Bose–Hubbard model on the chain at fixed chemical potential: moment bootstrap

Each site of the infinite chain holds any number of bosons, n = b†b. A site has 2 neighbours.
H = −Σ_⟨ij⟩ (b_i†b_j + h.c.) + 3 Σ n_i(n_i − 1) − 2 Σ n_i.
Bound e, the lowest energy per site over all particle numbers.

Bounds and proved ranges are rounded outwards (lower ends down, upper ends up). Gaps come from the rounded bounds.

For a first lower bound, dropping (b_i − b_j)†(b_i − b_j) ≥ 0 from every bond leaves 3n(n − 1) − 4n on each site. For n = 0, 1, 2, … this convex function starts 0, −4, −2, 6, so e ≥ −4.

Trial states give the upper bounds −2.4029 from a mean-field product with ⟨n⟩ = 1.01 and |⟨b⟩| = 0.80; −2.5404 from a product of clusters of 4 sites; −2.5549, −2.6405, −2.6443 and −2.6444 from matrix-product states of bond dimension 2, 4, 8 and 12.

The bootstrap works with the moments of a large periodic lattice's ground state, which stays a ground state when averaged over the space group, complex conjugation and the global phase. Let 1 be a neighbour of site 0, and average over the choices. Then
e = −2⟨n⟩ + 3⟨b†²b²⟩ − 2⟨b₀†b₁⟩.
Minimizing this under constraints that the ground state obeys gives a lower bound. For any operators O, the matrix ⟨O†O′⟩ is positive (positivity), and ⟨[H, O]⟩ = 0 (stationarity). As no O can lower the energy, the matrix G(O, O′) = ½⟨O†[H, O′] + O′†[H, O]⟩ is positive too (stability). For example,
G(b, b) = 2⟨n⟩ − 6⟨b†²b²⟩ + 2⟨b₀†b₁⟩
G(b†, b†) = −2 + 10⟨n⟩ + 6⟨b†²b²⟩ − 2⟨b₀†b₁⟩
G(n, n) = 2⟨b₀†b₁⟩
G(b², b²) = −2⟨b†²b²⟩ − 12⟨b†³b³⟩ + 4⟨b₀†²b₀b₁⟩
G(b†b², b†b²) = −4⟨b†²b²⟩ − 16⟨b†³b³⟩ − 6⟨b†⁴b⁴⟩ + 4⟨b₀†²b₀b₁⟩ + 2⟨b₀†³b₀²b₁⟩
G(b†², b†²) = 4 + 80⟨n⟩ + 74⟨b†²b²⟩ + 12⟨b†³b³⟩ − 8⟨b₀†b₁⟩ − 4⟨b₀†²b₀b₁⟩
G(b, b†b²) = −4⟨b†²b²⟩ − 6⟨b†³b³⟩ + 2⟨b₀†²b₀b₁⟩

The first rung is positivity for the operators 1, b₀², b₀³, and b, b† and n on site 0 and its 2 neighbours. Later rungs add stationarity and stability, which grow with the moments in use, and these groups of operators with their adjoints (not counting any that the first rung has):
hops (16 operators): b_i†b_j, n_j on bonds with an end within two steps
far (24 operators): b within seven steps
two-step (6 operators): b_i†b_k for two-step paths that contain site 0
cubics (70 operators): b_i, n_i b_i, n_i b_j, b_i†b_j² on the hops' bonds
pairs (25 operators): b_i², b_i b_j there
quartics (37 operators): b_i†²b_i², b_i†²b_i b_j, n_i n_j there
integers: ⟨O†(n₀ − m)(n₀ − m − 1)O′⟩ is positive, for m = 0…3 and O of degree 2 or less
Each dual certificate is checked in interval arithmetic. Its residual is controlled by a priori bounds ⟨b†ᵏbᵏ⟩ ≤ 1.7, 1.2, 0.59, 0.43, … for k = 1, 2, …, which follow from G(bᵏ, bᵏ) ≥ 0.

Each row keeps the earlier constraints. Where there was a choice, the first column shows the gap that each candidate would leave, and the best was taken. Gaps to −2.6444 are relative to the size of the best trial state's hopping energy, which is 1.24.
gap if added | added | moments | largest matrix | e ≥ | gap | seconds (other candidates excluded)
– | first rung | 7 | 4 | −4.0834 | 116% | 0.01
– | stationarity and stability | 10 | 4 | −4.0834 | 116% | 0.01
hops 15%, far 116%, two-step 82%, cubics 22%, pairs 116%, quartics 102%, integers 109% | hops | 65 | 20 | −2.8303 | 15% | 0.03
far 15%, two-step 14%, cubics 9.4%, pairs 12%, quartics 8.4%, integers 15% | quartics | 200 | 57 | −2.7484 | 8.4% | 0.1
far 8.4%, two-step 5.7%, cubics 4.9%, pairs 8.0%, integers 7.2% | cubics | 656 | 57 | −2.7047 | 4.9% | 0.8
far 4.7%, two-step 3.6%, pairs 4.8%, integers 4.6% | two-step | 708 | 63 | −2.6895 | 3.6% | 0.9
far 3.4%, pairs 3.6%, integers 3.4% | integers | 778 | 63 | −2.6863 | 3.4% | 2
far 3.2%, pairs 3.3% | far | 883 | 63 | −2.6841 | 3.2% | 3
– | pairs | 956 | 63 | −2.6832 | 3.1% | 2
The last rung has 93 stationarity equations. Its gap is 9.7% without stability, 6.2% without hops, 5.4% without quartics, 4.4% without two-step, 4.4% without cubics, 3.4% without integers, 3.3% without stationarity, 3.3% without far and 3.2% without pairs.

Some optimal moments of the first and last rungs follow. They are uncertified, and quantities at an optimum use their unrounded values. Extremizing a moment on the last rung, with the energy held below the best trial state's, proves a range for it. A dash marks a first-rung moment that isn't in e.
moment | first rung | last rung | proved range
⟨n⟩ | 1.17 | 1.02 | 0.94 to 1.12
⟨b†²b²⟩ | 0.19 | 0.24 | 0.16 to 0.40
⟨b₀†b₁⟩ | 1.17 | 0.68 | 0.57 to 0.80
⟨n₀n₁⟩ | – | 0.95 | 0.80 to 1.15
⟨b†³b³⟩ | – | 0.014 | 0.005 to 0.029
At the last optimum, G(b, b†b²)² ≤ G(b, b) G(b†b², b†b²) reads 0.231² ≤ 1.97 × 0.516. The bounds leave open whether the density is exactly 1. In all, −2.6832 ≤ e ≤ −2.6444. Fitted to the last rung's moments, the operator A ≈ b₀ + 2.2n₀b₀ − 0.79 Σ_j b_j − 0.018n₀ Σ_j b_j − 0.53 Σ_j n_j b_j has ⟨A†A⟩ = 0.023 before rounding, against 1.0 for its first term alone, so its square is a nearly tight constraint.

With stationarity, stability, hops, quartics and cubics added, at other chemical potentials:
coefficient of Σ n | e ≥ | trial state's e | ⟨n⟩
1 | −0.297 | −0.270 | 0.34 to 0.57
−1/2 | −1.302 | −1.221 | 0.67 to 0.98
−7/2 | −4.402 | −4.301 | 1.09 to 1.45
−5 | −6.53 | −6.38 | 1.35 to 1.72